A parabolic quantum dot with Dresselhaus coupling in a magnetic field

An electron in the continuum plane has H = ½π² + 4.5r² + (1/3)(σ_xπ_x − σ_yπ_y) − 0.1σ_z, with π = p + 1.25(−y, x) for a field B = 2.5, Pauli matrices σ and ħ = m = e = 1. Enclose E, the second level with J = L_z − σ_z/2 = −1/2.

Bounds, including intermediate ones, are rounded outwards (lower ones down, upper ones up). Relative gaps and percentages come from the printed numbers.

The Fock–Darwin frequencies are Ω = √(9 + 1.5625) = 3.25 and Ω ± B/2 = 4.5 and 2. With n₊ and n₋ circular quanta, L_z = n₊ − n₋ and the energy is 3.25 + 4.5n₊ + 2n₋ − 0.1σ_z. The coupling raises n₊ while turning ↓ to ↑, with the squared element (1/3·4.5)²(n₊ + 1)/3.25 = (9/13)(n₊ + 1), and raises n₋ while turning ↑ to ↓, with (16/117)(n₋ + 1). The sector is a chain with energies aᵢ and bonds bᵢ from i to i + 1:
i | n₊, n₋, spin | aᵢ | bᵢ²
0 | 0, 0, ↑ | 3.15 | 16/117
1 | 0, 1, ↓ | 5.35 | 9/13
2 | 1, 1, ↑ | 9.65 | 32/117
3 | 1, 2, ↓ | 11.85 | 18/13
4 | 2, 2, ↑ | 16.15 | 16/39
5 | 2, 3, ↓ | 18.35 | 27/13
6 | 3, 3, ↑ | 22.65 | 64/117

Cutting the chain gives upper bounds. For lower bounds, Cauchy–Schwarz trades each bond b of the tail for shifts −w and −b²/w of its two sites. If the tail then stays above ε, there are at most as many levels below ε as negative pivots dᵢ = aᵢ − ε − bᵢ²/dᵢ₊₁.

Keep 3 sites, with w alternating between 0.043 and 0.13 from b₂ on. Site 3 becomes 11.85 − 0.13 − (32/117)/0.043 ≥ 5.3594, and site 4 becomes 16.15 − 0.043 − (18/13)/0.13 ≥ 5.4561. Every two sites these rise by 3.3 and 1.2. At ε = 5.2558:
  d₂ = 4.3942 − 0.043 ≈ 4.3512
  d₁ = 0.0942 − (9/13)/4.3512 ≈ −0.064907
  d₀ = −2.1058 + (16/117)/0.064907 ≈ 0.0011
With one negative pivot, E ≥ 5.2558. The plain cut at ε = 5.2573 has
  d₂ = 4.3927
  d₁ = 0.0927 − (9/13)/4.3927 ≈ −0.0649041
  d₀ = −2.1073 + (16/117)/0.0649041 ≈ −0.00031
With two negative pivots, E ≤ 5.2573.

Keep 5 sites, with w alternating between 0.032 and 0.12 from b₄ on. Site 5 becomes 18.35 − 0.12 − (16/39)/0.032 ≥ 5.409487179, and site 6 becomes 22.65 − 0.032 − (27/13)/0.12 ≥ 5.310307692. Every two sites these rise by 2.2 and 0.73. At ε = 5.255855461:
  d₄ = 10.894144539 − 0.032 ≈ 10.86214454
  d₃ = 6.594144539 − (18/13)/10.86214454 ≈ 6.466672898
  d₂ = 4.394144539 − (32/117)/6.466672898 ≈ 4.35185010447
  d₁ = 0.094144539 − (9/13)/4.35185010447 ≈ −0.064938994598
  d₀ = −2.105855461 + (16/117)/0.064938994598 ≈ 0.0000000053
With one negative pivot, E ≥ 5.255855461. The plain cut at ε = 5.255855545 has
  d₄ = 10.894144455
  d₃ = 6.594144455 − (18/13)/10.894144455 ≈ 6.46704724325
  d₂ = 4.394144455 − (32/117)/6.46704724325 ≈ 4.3518524686859
  d₁ = 0.094144455 − (9/13)/4.3518524686859 ≈ −0.06493899217319
  d₀ = −2.105855545 + (16/117)/0.06493899217319 ≈ −0.000000000038
With two negative pivots, E ≤ 5.255855545.

In exact arithmetic, with gaps relative to the oscillator energy 3.25:
sites | first w | lower | upper | relative gap | seconds
2 | 0.16 | 5.25 | 5.42 | 0.052 | 0.03
3 | 0.043 | 5.2558 | 5.2573 | 4.6e-4 | 0.03
4 | 0.13 | 5.255854 | 5.255884 | 9.2e-6 | 0.03
5 | 0.032 | 5.255855461 | 5.255855545 | 2.6e-8 | 0.04

The eigenstate's weights on sites 0 to 4 are about 0.0289, 0.9366, 0.0342, 2.2e-4 and 2.6e-6 (uncertified). They give ⟨σ_z⟩ ≈ −0.874. Second-order perturbation theory from site 1 gives 5.35 + (16/117)/2.2 − (9/13)/4.3 ≈ 5.25116, which is below the best lower bound by 0.14% of 3.25.

The lowest level at six values of J:
J | without the coupling | lower | upper
3/2 | 7.85 | 7.54778 | 7.54779
1/2 | 3.35 | 3.19390 | 3.19391
−1/2 | 3.15 | 3.08661 | 3.08662
−3/2 | 5.15 | 5.02669 | 5.02670
−5/2 | 7.15 | 6.96972 | 6.96973
−7/2 | 9.15 | 8.91530 | 8.91531
Of these, J = −1/2 is the lowest. Any other J has n₊ ≥ 2 or n₋ ≥ 4, so its quanta carry at least 8. Completing squares with a share 0.15 of that energy absorbs the coupling, and leaves at least 3.25 + 0.85·8 + min(0.1 − (2/13)/0.15, −0.1 − (8/117)/0.15) ≥ 9.124, so J = −1/2 is the ground state.